Using the spin of an open shell in a 2-RDM bound: 8 electrons in 6 orbitals of FeOF₃⁺ with its Fe–O bond stretched to 1.85 Å

FeOF₃⁺, tetrahedral at the metal, with its Fe–O bond stretched from 1.59 to 1.85 Å. Bond lengths in Å: Fe–F3, Fe–F5 1.74. We keep 8 electrons in 6 localized ROHF/def2-SVP orbitals of the triplet, and freeze the other 52. Filled in the mean field: 1 = d(Fe), 2 = σ(Fe–F3), 3 = σ(Fe–F5). Half filled: 4 = d′(Fe), 5 = d′′(Fe). Empty: 6 = σ*(F3–Fe–F5).

H = Σ h_pq E_pq + ½ Σ (pq|rs)(E_pq E_rs − δ_qr E_ps), where E_pq = a_p†a_q + b_p†b_q, and a and b annihilate up and down electrons. Our bounds are for this finite model, defined by these rounded integrals, with h_pq = h_qp, (pq|rs) = (qp|rs) = (rs|pq) and all others zero. Repulsion integrals under 5 were replaced by their mean field. All energies are in millihartree.
h11 = −5651, h22 = −4178, h33 = −4178, h44 = −5584, h55 = −5436, h66 = −4654, h12 = −2, h13 = 2, h16 = 5, h23 = 219, h24 = −6, h25 = −89, h26 = 683, h34 = −6, h35 = −89, h36 = −683, h45 = 35
(11|11) = 967, (11|22) = 457, (11|33) = 457, (11|44) = 868, (11|55) = 865, (11|66) = 670, (22|22) = 728, (22|33) = 290, (22|44) = 460, (22|55) = 440, (22|66) = 476, (33|33) = 728, (33|44) = 460, (33|55) = 440, (33|66) = 476, (44|44) = 944, (44|55) = 864, (44|66) = 682, (55|55) = 904, (55|66) = 648, (66|66) = 599
(12|12) = 8, (13|13) = 8, (14|14) = 42, (15|15) = 34, (16|16) = 24, (23|23) = 8, (24|24) = 7, (25|25) = 8, (26|26) = 133, (34|34) = 7, (35|35) = 8, (36|36) = 133, (45|45) = 29, (46|46) = 16, (56|56) = 23
(11|23) = −53, (11|25) = 22, (11|26) = −171, (11|35) = 22, (11|36) = 171, (11|45) = −6, (22|15) = −10, (22|25) = −5, (22|26) = 110, (22|35) = 5, (22|36) = 80, (22|45) = −6, (22|46) = −8, (22|56) = −10, (33|15) = 10, (33|25) = 5, (33|26) = −80, (33|35) = −5, (33|36) = −110, (33|45) = −6, (33|46) = 8, (33|56) = 10, (44|23) = −57, (44|25) = 18, (44|26) = −173, (44|35) = 18, (44|36) = 173, (55|16) = −5, (55|23) = −52, (55|24) = 5, (55|25) = 20, (55|26) = −164, (55|34) = 5, (55|35) = 20, (55|36) = 164, (66|23) = −34, (66|25) = 10, (66|26) = −90, (66|35) = 10, (66|36) = 90, (66|45) = −7
(12|13) = −5, (12|16) = −11, (13|16) = 11, (14|25) = 7, (14|35) = −7, (14|56) = −13, (15|46) = 6, (16|45) = 9, (23|26) = 25, (23|36) = −25, (24|46) = −7, (25|26) = −12, (25|56) = −11, (26|36) = −35, (34|46) = 7, (35|36) = 12, (35|56) = 11

How cheaply can we narrow the window on the energy E of the lowest triplet, and how much comes from its spin alone? The variational 2-RDM (two-electron reduced density matrix) lower bound, or bootstrap, is a semidefinite program. Its unknowns are the one- and two-body moments (expectation values), and it minimizes ⟨H⟩ under conditions that the true state meets. The moments that it finds, the minimizer, need not be those of any state. They can be taken real, and averaged over spin rotations. For an open shell, averaging over rotations makes the program smaller but the bound weaker. We start with the sum rules ⟨N⟩ = 8, ⟨E_pq N⟩ = 8⟨E_pq⟩ and ⟨S²⟩ = 2, and with ⟨O†O⟩ ≥ 0 for every O that removes two electrons (the P condition), adds two (Q) or moves one (G). Our plan from the start is to take the state with Sz = S in place of the average over rotations. In the first step we compare that with some cheap conditions, and then we set a target for the gap. At each later step we try further conditions, going on to larger ones, up to a limit, if none gains much. We shortlist them by their results, and from that list keep the cheapest that meets the target, or else the cheapest that gains at least half as much as the best.

For orbital 1, say, α1 = a1†a1, β1 = b1†b1, α1′ = 1 − α1, n1 = E11, m1 = 2 − n1, q1 = n1 − 1, S1 is its spin, and z1, s1 and d1 project on zero, single and double occupation. A configuration lists the number of electrons in each orbital. The upper bound comes from a trial state, here the lowest triplet eigenvector, at −24093.176. Its main configurations, with their weights rounded down, are 222110 93.5%, 220112 1.7%, 202112 1.7%, 221111 0.95%, 212111 0.95%, 211112 0.69%. Numbers are computed in floating point unless they are called proved. Proved bounds are rounded outwards. Unproved energies and gains can be off by 1 in their last digit, as we round them so that they add up. Working uses the printed numbers, an expectation value given without working uses the unrounded moments, and a 0 may be a small number rounded.

Step 1. P, Q and G give −24099.032, which leaves a gap of 5.856. We show a few of the moments, rounded, in units of 10⁻⁴. We mostly pick ones that differ a lot from the trial state's, or that a test below depends on.
moment | meaning | trial state | minimizer
d6 | σ*(F3–Fe–F5) doubly occupied | 423 | 509
m1 | holes in d(Fe) | 49 | 318
q4 | excess electrons in d′(Fe) | 21 | 234
m2q5 | holes in σ(Fe–F3) times excess electrons in d′′(Fe) | 7 | 110
q5n6 | excess electrons in d′′(Fe) times electrons in σ*(F3–Fe–F5) | −13 | 255
S4·S6 | spin correlation of d′(Fe) and σ*(F3–Fe–F5) | 36 | 142
E41E65 | electrons from d(Fe) to d′(Fe) and from d′′(Fe) to σ*(F3–Fe–F5) | 412 | 1167
Against the trial state, the minimizer changes the terms of H that move no electrons by +6.90. Among the others, it saves most on moving two electrons from d(Fe) and d′′(Fe) to d′(Fe) and σ*(F3–Fe–F5) (−1.96), then a pair from σ(Fe–F3) to σ*(F3–Fe–F5) (−1.73), then a pair from σ(Fe–F5) to σ*(F3–Fe–F5) (−1.73).

In this step we search separately for inequalities that involve the total spin, and reserve up to two numbered tests for them, even if other kinds of test promise more. To find the other numbered tests, we scan thousands of simple inequalities at the minimizer, and pick a few that it breaks, favouring short ones with a large estimated gain.

(1) While σ*(F3–Fe–F5) holds one electron, the other orbitals have spin ½ or 3/2, to make 1 in all. Then S6·S = ½(S² + S6² − (S − S6)²) is 1 or −½. So S6·S ≤ s6.
⟨S6·S⟩ = ⟨¾ s6 + S1·S6 + S2·S6 + S3·S6 + S4·S6 + S5·S6⟩ = ¾(155) + 37 + (−22) + (−22) + 142 + 18 ≈ 269
⟨s6 − S6·S⟩ = 155 − 269 = −114, which is impossible. The trial state gives 0.3.

(2) An orbital that is empty or doubly occupied acts as a spin ½ (Anderson's pseudospin), which adding a pair flips. W = ¼[(n5 − 1)(n6 − 1) − (E56² + E65²)] is a product of the pseudospins of d′′(Fe) and σ*(F3–Fe–F5). It is ¼ or −¾ if neither is singly occupied, and otherwise 0. So W ≤ ¼(1 − s5).
⟨¼(1 − s5) − W⟩ = ⟨¼ + ¼ q5 − ¼ s5 − ¼ q5n6 + ½ E65²⟩ = 2500 + ¼(5) − ¼(9913) − ¼(255) + ½(−39) ≈ −60, which is impossible. The trial state gives 10.5.

(3) An odd number of electrons in σ(Fe–F3) and σ(Fe–F5) leaves a net spin. With Y = m2 + m3 − 2 q5 − 1 and T = S2 + S3, Y + 2Tz is odd, so its square is at least 1, and averaging over rotations gives 3Y² + 4T² ≥ 3.
⟨Y²⟩ = ⟨5 − m2 − m3 + 4 q5 + 2 z2 + 2 z3 − 4 s5 + 2 m2m3 − 4 m2q5 − 4 m3q5⟩ = 50000 − 547 − 547 + 4(5) + 2(193) + 2(193) − 4(9913) + 2(85) − 4(110) − 4(110) = 9336
⟨T²⟩ = ⟨¾ s2 + ¾ s3 + 2 S2·S3⟩ = ¾(160) + ¾(160) + 2(−54) = 132
⟨3Y² + 4T² − 3⟩ = 3(9336) + 4(132) − 30000 = −1464, which is impossible. The trial state gives 130.

Erdahl's T1 condition is ⟨O†O + OO†⟩ ≥ 0 for any sum O of products of three annihilators. The three-body terms cancel. T2 is like T1, but for products of a creator followed by two annihilators. Braces limit O to some orbitals. Three sets in braces give the orbitals for each of O's three factors. We can ask that a few orbitals have a positive reduced density matrix, with only the electron numbers and spins that the other orbitals can complete. Its higher moments are new unknowns, shared with any other condition on those orbitals.
A condition's cost is its number of Lagrange multipliers: one for an equation or inequality, and r(r + 1)/2 for each spin block with r rows, which makes 2034 for P, Q and G. Its least eigenvalue is that of its matrix at the current minimizer, in the moments' units, with a row for each distinct product of operators. Its gain is the rise in the bound when we add it and solve again. A density matrix has a row for each allowed state. Higher moments are chosen to make the least eigenvalue as large as possible, even where kept conditions share them.
Instead of averaging over rotations, we can take the member |ψ⟩ of the multiplet with Sz = S. Its up and down moments are then separate unknowns, the sum rules say that N↑ − 5, N↓ − 3 and S₊ = Σ a_p†b_p annihilate it, and each block has one change in Sz instead of one spin.
To search for good orbitals for a type of condition, we estimate the gains of many choices, solve with up to three of the most promising, and list the best. Other candidates may just take the orbitals of a numbered test. In all we solve with 17 conditions, and list 10.
condition | cost | least eigenvalue | gain
(1) alone | 1 | – | 0.091
(3) alone | 1 | – | 0.030
(1) for every choice of orbitals | 6 | – | 0.115
(2) for every choice of orbitals | 30 | – | 0.097
T2 on {4,6} | 39 | −114 | 0.056
(3) for every choice of orbitals | 60 | – | 0.030
density matrix of {2,4,6} | 77 | −18 | 0.377
T2 on {1,2,6}†{4,5}{4,5,6} | 345 | −159 | 0.537
T1 on {1,2,3,4,6} | 875 | −99 | 0.713
P, Q and G for Sz = S | 5772 | – | 5.465
Taking Sz = S gains most in this table, but we put a low cap on the others' cost. Adding all of T1 instead would gain 2.263 at a cost of 2695. As planned, we take Sz = S from now on, and the gap falls to 0.391. We set a target of 0.05.

Step 2.
moment | meaning | trial state | minimizer
m1 | holes in d(Fe) | 49 | 111
m1q4 | holes in d(Fe) times excess electrons in d′(Fe) | 21 | 65
m1q5 | holes in d(Fe) times excess electrons in d′′(Fe) | −13 | 45
α1 − β1 | spin density of d(Fe) | 26 | 83
α5 − β5 | spin density of d′′(Fe) | 9880 | 9844

The negative eigenvalues of the whole T1 matrix, over spin orbitals, add up to −250 in those units, with most weight on products of the orbitals 155 (11%), 146 (7%), 145 (6%) and 125 (6%). Those of T2 add up to −1276, led by 6†15 (5%), 5†46 (4%), 6†25 (3%) and 6†35 (3%).

(4) This tests the amplitude for moving two electrons from d(Fe) and d′′(Fe) to d′(Fe) and σ*(F3–Fe–F5) with the T1 operators u = b1a5b5 and v = b4b5a6, writing (u,v) for ⟨u†v + vu†⟩.
(u,u) = ⟨β1α5β5 + β1′α5′β5′⟩ = ⟨β1′ − β1′α5 − β1′β5 + α5β5⟩ = 97 − 70 − 67 + 38 = −2, which is already impossible
(v,v) = ⟨β4β5α6 + β4′β5′α6′⟩ = ⟨1 − β4 − β5 − α6 + β4β5 + β4α6 + β5α6⟩ = 10000 − 80 − 86 − 657 + 42 + 53 + 76 = 9348
(u,v) = ⟨−a6†b4†b1a5⟩ = −456
For O = 19u + v, (O,O) = 361(−2) + 9348 + 38(−456) = −8702, which is impossible. The trial state gives 2290.

(5) X = α4 + β4 − β1′ takes integer values, so X(X − 1) ≥ 0.
⟨½X(X − 1)⟩ = ⟨β1′ − β1′α4 − β1′β4 + α4β4⟩ = 97 − 90 − 70 + 55 = −8, which is impossible. The trial state gives 2.7.

T2′ extends T2 by letting each of its two squares add its own single annihilators, on any of the same orbitals, to O. Spin-resolved P, Q and G count only the part of O|ψ⟩ whose spin equals its Sz = M ≥ 0. With O′ = [S₊, O] and O″ = [S₊, O′], its squared norm is ⟨O†O⟩ − ⟨O′†O′⟩/(2M + 2) + ⟨O″†O″⟩/(2(2M + 2)(2M + 3)).
We solve with 16 conditions, and list 11.
condition | cost | least eigenvalue | gain
(4) with any coefficients | 3 | −24 | 0.053
density matrix of {1,4} | 21 | – | 0.014
(5) for every choice of orbitals | 30 | – | 0.013
density matrix of {4,5,6} | 116 | – | 0.026
T2 on {1,2} | 116 | 9.3 | 0.000
T1 on {1,4,5,6} | 620 | −25 | 0.093
T2′ on {2,5}†{4}{2,3,6} | 854 | −26 | 0.031
T2 on {1,2,3,6}†{5}{1,5,6} | 884 | −29 | 0.042
spin-resolved Q | 906 | −5.0 | 0.010
spin-resolved P | 906 | 0 | 0.000
spin-resolved G | 3960 | −18 | 0.110
We keep T1 on {1,4,5,6}, and the gap falls to 0.298.

Step 3. The unit is now 10⁻⁵.
moment | meaning | trial state | minimizer
m1 | holes in d(Fe) | 491 | 908
m1n6 | holes in d(Fe) times electrons in σ*(F3–Fe–F5) | 687 | 1154
m2q5 | holes in σ(Fe–F3) times excess electrons in d′′(Fe) | 68 | 252
α1 − β1 | spin density of d(Fe) | 265 | 629
α5 − β5 | spin density of d′′(Fe) | 98802 | 98531

The negative eigenvalues of T1 add up to −1260, led by 455 (7%), 146 (7%), 235 (6%) and 125 (5%). Those of T2 add up to −7125, led by 6†25 (4%), 6†35 (4%), 6†15 (3%) and 6†56 (3%).

(6) X = β1′ + α2′ + α3′ − β6 takes integer values, so X(X − 1) ≥ 0.
⟨½X(X − 1)⟩ = ⟨β6 + β1′α2′ + β1′α3′ − β1′β6 + α2′α3′ − α2′β6 − α3′β6⟩ = 4259 + 48 + 48 − 336 + 0 − 2066 − 2066 = −113, which is impossible. The trial state gives 6.6.

(7) This tests the amplitude for moving two electrons from d(Fe) and d′(Fe) to σ(Fe–F5) and d′′(Fe) with the T1 operators u = b2b3b5, v = b1b2b4 and w = b1b3b4.
(u,u) = ⟨β2β3β5 + β2′β3′β5′⟩ = ⟨β5 + β2′β3′ − β2′β5 − β3′β5⟩ = 793 + 15 − 404 − 404 = 0
(v,v) = ⟨β1β2β4 + β1′β2′β4′⟩ = ⟨β4 + β1′β2′ − β1′β4 − β2′β4⟩ = 683 + 215 − 460 − 210 = 228
(w,w) = ⟨β1β3β4 + β1′β3′β4′⟩ = ⟨β4 + β1′β3′ − β1′β4 − β3′β4⟩ = 683 + 215 − 460 − 210 = 228
(u,v) = ⟨−b3†b5†b4b1⟩ = 94
(u,w) = ⟨b2†b5†b4b1⟩ = 94
(v,w) = ⟨−b3†b2β1′ + b3†b2β4⟩ = −137 + 200 = 63
For O = 5u − v − w, (O,O) = 25(0) + 228 + 228 − 10(94) − 10(94) + 2(63) = −1298, which is impossible. The trial state gives 75.

We solve with 25 conditions, and list 12. From a long list like this one we also drop some at random, but never the best of all.
condition | cost | least eigenvalue | gain
(6) alone | 1 | – | 0.016
(7) alone | 1 | – | 0.009
(7) with any coefficients | 6 | −51 | 0.009
density matrices of all pairs | 315 | – | 0.004
T2′ on {2,6}†{2,6}{3,6} | 744 | −3.7 | 0.001
spin-resolved Q | 906 | −46 | 0.007
spin-resolved P | 906 | 0 | 0.000
T2 on {2,3,6}†{5}{2,3,5,6} | 1020 | −68 | 0.010
T1 on {1,2,4,5,6} | 2660 | −74 | 0.061
spin-resolved G | 3960 | −83 | 0.054
T2′ on {2,3,5,6}†{2,5}{2,3,6} | 5676 | −123 | 0.033
T1 on {4,5,6}{1,2,5,6}{1,2,3,5,6} | 5782 | −215 | 0.210
We keep T1 on {4,5,6}{1,2,5,6}{1,2,3,5,6}, and the gap falls to 0.088.

Step 4.
moment | meaning | trial state | minimizer
q5 | excess electrons in d′′(Fe) | −73 | −2
α1 − β1 | spin density of d(Fe) | 265 | 335
α5 − β5 | spin density of d′′(Fe) | 98802 | 98725
S4·S5 | spin correlation of d′(Fe) and d′′(Fe) | 24903 | 24880
E62 | an electron from σ(Fe–F3) to σ*(F3–Fe–F5) | −5957 | −5979
Against the trial state, the minimizer changes the terms of H that move no electrons by +0.341. Among the others, it saves most on moving an electron from σ(Fe–F3) to σ*(F3–Fe–F5) (−0.091), then an electron from σ(Fe–F5) to σ*(F3–Fe–F5) (−0.078), then an electron from d(Fe) to d′′(Fe) (−0.049).

The negative eigenvalues of T1 add up to −87, led by 445 (17%), 366 (8%), 156 (7%) and 266 (7%). Those of T2 add up to −1825, led by 2†35 (3%), 3†25 (3%), 3†35 (3%) and 2†25 (3%).

(8) X = α1′ + β4 + β5 − β1′ takes integer values, so X(X − 1) ≥ 0.
⟨½X(X − 1)⟩ = ⟨β1′ − α1′β1′ + α1′β4 − β1′β4 + α1′β5 − β1′β5 + β4β5⟩ = 453 − 117 + 5 − 273 + 10 − 152 + 66 = −8, which is impossible. The trial state gives 1.2.

We solve with 14 conditions, and list 11.
condition | cost | least eigenvalue | gain
(8) alone | 1 | – | 0.000
density matrix of {2,3,6} | 116 | – | 0.012
density matrices of all pairs | 315 | – | 0.000
spin-resolved Q | 906 | −39 | 0.005
spin-resolved P | 906 | 5.9 | 0.000
T2 on {2,3,6} | 1422 | −12 | 0.007
T2 on {2,3}†{1,3,5}{2,3,5} | 1796 | −26 | 0.003
spin-resolved G | 3960 | −22 | 0.010
T2′ on {2,3,6}†{2,3}{1,2,5,6} | 6314 | −30 | 0.015
all of T1 | 8610 | −22 | 0.021
T2′ on {1,2,3,5,6}†{1,2,3,5}{1,2,3,5} | 15450 | −55 | 0.025
We keep T2′ on {2,3,6}†{2,3}{1,2,5,6}, and the gap falls to 0.073.

Step 5.
moment | meaning | trial state | minimizer
q5 | excess electrons in d′′(Fe) | −73 | −24
s5 | d′′(Fe) singly occupied | 99684 | 99617
α4 − β4 | spin density of d′(Fe) | 99271 | 99207
α5 − β5 | spin density of d′′(Fe) | 98802 | 98740
E62 | an electron from σ(Fe–F3) to σ*(F3–Fe–F5) | −5957 | −5977

The negative eigenvalues of T1 add up to −81, led by 445 (23%), 366 (9%), 266 (8%) and 455 (8%). Those of T2 add up to −1340, led by 2†35 (2%), 3†25 (2%), 3†15 (2%) and 6†15 (2%).

We solve with 12 conditions, and list 11.
condition | cost | least eigenvalue | gain
density matrix of {1,4,5} | 116 | – | 0.010
density matrices of all pairs | 315 | – | 0.000
spin-resolved P | 906 | 3.2 | 0.000
spin-resolved Q | 906 | −34 | 0.003
spin-resolved G | 3960 | −20 | 0.007
T2′ on {1,2,3,5,6}†{4}{1,2,4,5} | 4146 | −11 | 0.003
T2 on {1,4,5,6} | 8432 | −17 | 0.006
all of T1 | 8610 | −25 | 0.023
T2′ on {1,2,3,5,6}†{1,2,3,5}{1,2,3,5} | 15450 | −23 | 0.014
T2 on {1,3,4,5,6}†{1,3,4,6}{1,3,4,5,6} | 31620 | −25 | 0.015
T2′ on {1,2,3,4,5,6}†{2,3,5}{1,2,3,4,5} | 40026 | −44 | 0.043
We keep all of T1, and the gap falls to 0.050.

That meets the target, to these digits. All three spin-resolved conditions, in place of our additions, would leave 0.273. Leaving out each addition in turn would lose 0.000, 0.000, 0.017 and 0.023. For comparison, P, Q and G for Sz = S would leave 0.067 with all of T1 at a cost of 8610, or 0.000 with all of T2′ at a cost of 109632.

For the conditions that we kept, the Lagrange multipliers write H as a constant plus terms with nonnegative expectation values (a sum-of-squares certificate, too long to print). Rounding them and the trial state, checking in exact arithmetic and rounding the result outwards proves −24093.227 ≤ E ≤ −24093.175. Strictly, that window is slightly wider than the target.
Evaluating the certificate in the trial state shows where the remaining gap is, rounded so as to add up: 0.010 in Q, 0.011 in G, 0.007 in T2′ on {2,3,6}†{2,3}{1,2,5,6} and 0.022 in all of T1. The other conditions have under 0.001 each.